Free energy of the Ising antiferromagnet on the edge-decorated honeycomb lattice

The infinite edge-decorated honeycomb lattice has sites A to E in each cell (x,y). The bonds are A–B, A–C, A–E(0,−1), B–D(−1,0), C–D, D–E and their translates, where a bare letter means cell 0. Each site has a spin + or −, and δᵢⱼ is 1 for equal spins and 0 otherwise. The Boltzmann weight has a factor (1/3)^δᵢⱼ for each bond. Up to a shift of the energy's zero, that is H = −ΣJσᵢσⱼ with βJ = −0.549. Z sums these weights on a box of N sites with free boundaries. Bound p = lim (ln Z)/N, which is −βf per site.

Bounds are rounded outwards (lower ones down, upper ones up). Gaps and percentages come from the printed numbers.

Give the states +, − independent probabilities (1/11, 10/11) on A and D; (6/7, 1/7) on B, C and E. By Gibbs–Bogoliubov, p is at least any state's entropy plus its mean log weight, here 0.3679 + 0.2494 ln(1/3), so p ≥ 0.0939.

Order the sites by y, then x, then letter, and write the weight as a product of one factor W per site, which depends on that site and on a few earlier ones, its shield. Summing over the last site turns its W into a number R(shield), and so on backwards, so each site multiplies Z by between min R and max R. Moving a positive factor from some sites in one W to their translates in another leaves p unchanged, and can make R more even. Each site is numbered 0, and its shield 1, 2, … is the first k of its list, but always includes those before the semicolon, with which it interacts.
A: E(0,−1); D(−1,0), E(1,−1), E(−1,0), E(2,−1), E(−2,0), E(3,−1), E(−3,0), E(4,−1), E(−4,0)
B: A, D(−1,0);
C: A; E(1,−1), E(−1,0), E(2,−1), E(−2,0), E(3,−1), E(−3,0), E(4,−1), E(−4,0), E(5,−1)
D: C; E(1,−1), E(−1,0), E(2,−1), E(−2,0), E(3,−1), E(−3,0), E(4,−1), E(−4,0), E(5,−1)
E: D; E(−1,0), E(2,−1), E(1,−1), E(−2,0), E(3,−1), E(−3,0), E(4,−1), E(−4,0), E(5,−1)
Shield states are listed up to reversing all spins.

With nothing moved, only the sites that interact with site 0 matter.
A: W = (1/3)^δ₀₁, and R = 1/3 + 1 = 4/3 always.
B: W = (1/3)^(δ₀₁ + δ₀₂), so R(++) = 1/9 + 1 = 10/9, R(+−) = 2×1/3 = 2/3.
C: W = (1/3)^δ₀₁, and R = 1/3 + 1 = 4/3 always.
D: W = (1/3)^δ₀₁, and R = 1/3 + 1 = 4/3 always.
E: W = (1/3)^δ₀₁, and R = 1/3 + 1 = 4/3 always.
Hence 4/3 × 2/3 × 4/3 × 4/3 × 4/3 ≤ e^(5p) ≤ 4/3 × 10/9 × 4/3 × 4/3 × 4/3, and 0.149 ≤ p ≤ 0.252.

At k = 2, move factors from 1,2 of A to 2,0 of D; 1,2 of B to 0,2 of A and 1,2 of D to 0,2 of C.
A: W = (1/3)^δ₀₁ · (9/7)^δ₁₂ · (5/3)^δ₀₂, and R = 5/7 + 9/7 = 2 always.
B: W = (1/3)^(δ₀₁ + δ₀₂) · (3/5)^δ₁₂, and R = 1/15 + 3/5 = 2/3 always.
C: W = (1/3)^δ₀₁ · (17/15)^δ₀₂, so R(++) = 17/45 + 1 = 62/45, R(+−) = 1/3 + 17/15 = 22/15.
D: W = (1/3)^δ₀₁ · (7/9)^δ₀₂ · (15/17)^δ₁₂, and R = 35/153 + 15/17 = 10/9 always.
E: W = (1/3)^δ₀₁, and R = 1/3 + 1 = 4/3 always.
Hence 2 × 2/3 × 62/45 × 10/9 × 4/3 ≤ e^(5p) ≤ 2 × 2/3 × 22/15 × 10/9 × 4/3, and 0.200 ≤ p ≤ 0.213.

At k = 3, move factors from 1,2 of A to 2,0 of D; 1,3 of A to 2,0 of E; 1,2 of B to 0,2 of A; 1,2 of C to 0,3 of A; 1,2 of D to 0,2 of C; 1,3 of D to 0,3 of C and 1,2 of E to 0,3 of D.
A: W = (1/3)^δ₀₁ · (9/7)^δ₁₂ · (33/34)^δ₁₃ · (5/3)^δ₀₂ · (31/33)^δ₀₃, so R(+++) = 155/238 + 297/238 = 226/119, R(++−) = 5/7 + 93/77 = 148/77, R(+−+) = 31/102 + 55/34 = 98/51, R(+−−) = 1/3 + 155/99 = 188/99.
B: W = (1/3)^(δ₀₁ + δ₀₂) · (3/5)^δ₁₂, and R = 1/15 + 3/5 = 2/3 always.
C: W = (1/3)^δ₀₁ · (33/31)^δ₁₂ · (17/15)^δ₀₂ · (126/125)^δ₀₃, so R(+++) = 0.4054 + 1.0645 = 1.4699, R(++−) = 0.4022 + 1.0730 = 1.4752, R(+−+) = 0.3360 + 1.1333 = 1.4693, R(+−−) = 0.3333 + 1.1424 = 1.4757.
D: W = (1/3)^δ₀₁ · (7/9)^δ₀₂ · (15/17)^δ₁₂ · (125/126)^δ₁₃ · (64/65)^δ₀₃, so R(+++) = 0.22345 + 0.87535 = 1.0988, R(++−) = 0.22876 + 0.86878 ≈ 1.0975, R(+−+) = 0.3256 + 0.7716 = 1.0972, R(+−−) = 0.3333 + 0.7658 = 1.0991.
E: W = (1/3)^δ₀₁ · (34/33)^δ₀₂ · (65/64)^δ₁₂, so R(+++) = R(++−) = 0.3488 + 1.0156 = 1.3644, R(+−+) = R(+−−) = 0.3333 + 1.0303 = 1.3636.
Hence, rounding outwards, 188/99 × 2/3 × 1.4693 × 1.0972 × 1.3636 ≤ e^(5p) ≤ 148/77 × 2/3 × 1.4758 × 1.0992 × 1.3645, and 0.2047 ≤ p ≤ 0.2086.

At k = 4, move factors from 1,2 of A to 2,0 of D; 2,3 of A to 0,4 of D; 1,3 of A to 2,0 of E; 1,2 of B to 0,2 of A; 1,2 of C to 0,3 of A; 1,2 of D to 0,2 of C; 1,3 of D to 0,3 of C and 1,2 of E to 0,3 of D.
A: W = (1/3)^δ₀₁ · (9/7)^δ₁₂ · (83/82)^δ₂₃ · (33/34)^δ₁₃ · (5/3)^δ₀₂ · (31/33)^δ₀₃, so R(++++) = R(+++−) = 0.6592 + 1.2631 = 1.9223, R(++−+) = R(++−−) = 0.7143 + 1.2078 = 1.9221, R(+−++) = R(+−+−) = 0.30392 + 1.61765 ≈ 1.9216, R(+−−+) = R(+−−−) = 0.3374 + 1.5847 = 1.9221.
B: W = (1/3)^(δ₀₁ + δ₀₂) · (3/5)^δ₁₂, and R = 1/15 + 3/5 = 2/3 always.
C: W = (1/3)^δ₀₁ · (33/31)^δ₁₂ · (17/15)^δ₀₂ · (116/115)^δ₀₃, so R(++++) = R(+++−) = 0.40565 + 1.06452 ≈ 1.4702, R(++−+) = R(++−−) = 0.40215 + 1.07377 ≈ 1.4759, R(+−++) = R(+−+−) = 0.33623 + 1.13333 ≈ 1.4696, R(+−−+) = R(+−−−) = 0.3333 + 1.1432 = 1.4765.
D: W = (1/3)^δ₀₁ · (7/9)^δ₀₂ · (82/83)^δ₀₄ · (15/17)^δ₁₂ · (115/116)^δ₁₃ · (66/67)^δ₀₃, so R(++++) = 1.0955, R(+++−) = 1.0876, R(++−+) = 1.0952, R(++−−) = 1.0875, R(+−++) = 1.0927, R(+−+−) = 0.3255 + 0.7618 = 1.0873, R(+−−+) = 0.3293 + 0.7662 = 1.0955, R(+−−−) = 1.0903.
E: W = (1/3)^δ₀₁ · (34/33)^δ₀₂ · (67/66)^δ₁₂, so R(+−++) = R(+−+−) = R(+−−+) = R(+−−−) = 0.3333 + 1.0303 = 1.3636, and otherwise R = 1.3638.
Hence, rounding outwards, 1.9215 × 2/3 × 1.4695 × 1.0873 × 1.3636 ≤ e^(5p) ≤ 1.9224 × 2/3 × 1.4766 × 1.0955 × 1.3638, and 0.2052 ≤ p ≤ 0.2079.

Next, arbitrary moved factors are optimized for each side separately, the lower one by a local search. The upper bound is then the Markov entropy decomposition, which replaces the entropy per site by that of a site given its shield. Gaps are relative to Δ = p − 0.0340, the gain over uniformly random states, which is 0.173 at the midpoint of the best bounds.
k | shield states | p ≥ | p ≤ | gap/Δ | time
1 | 6 | 0.169 | 0.252 | 48% | 0.1 s
2 | 10 | 0.200 | 0.213 | 7.5% | 0.2 s
3 | 18 | 0.2052 | 0.2081 | 1.7% | 0.2 s
4 | 34 | 0.20632 | 0.20695 | 0.36% | 0.2 s
6 | 130 | 0.206621 | 0.206656 | 0.020% | 0.4 s
8 | 514 | 0.2066373 | 0.2066396 | 0.0013% | 3 s
10 | 2,050 | 0.20663837 | 0.20663852 | 8.7×10⁻⁵% | 7 s

The Bethe approximation, 0.206589, lies 0.029% of Δ below the best lower bound. At k = 8, the upper bound is 0.252 with nothing moved, no better with one-site factors, 0.2066427 with pairs, no better with triples and 0.2066396 with four-site factors, as with all factors.

The local distribution that attains the k = 10 upper bound has, uncertified, ⟨δᵢⱼ⟩ = 0.250, against 0.208 in the product state. With the weight (1/3)^(δᵢⱼ) changed to w^(δᵢⱼ), the bounds on p are these.
w | product state ≥ | k = 8 ≥ | k = 8 ≤
1/8 | 0.010 | 0.0169 | 0.0215
1/5 | 0.027 | 0.08166 | 0.08211
1/4 | 0.046 | 0.129571 | 0.129629
1/3 | 0.093 | 0.2066373 | 0.2066396
2/5 | 0.152 | 0.26514487 | 0.26514504
1/2 | 0.277 | 0.34792906 | 0.34792908
2/3 | 0.449 | 0.47436131 | 0.47436132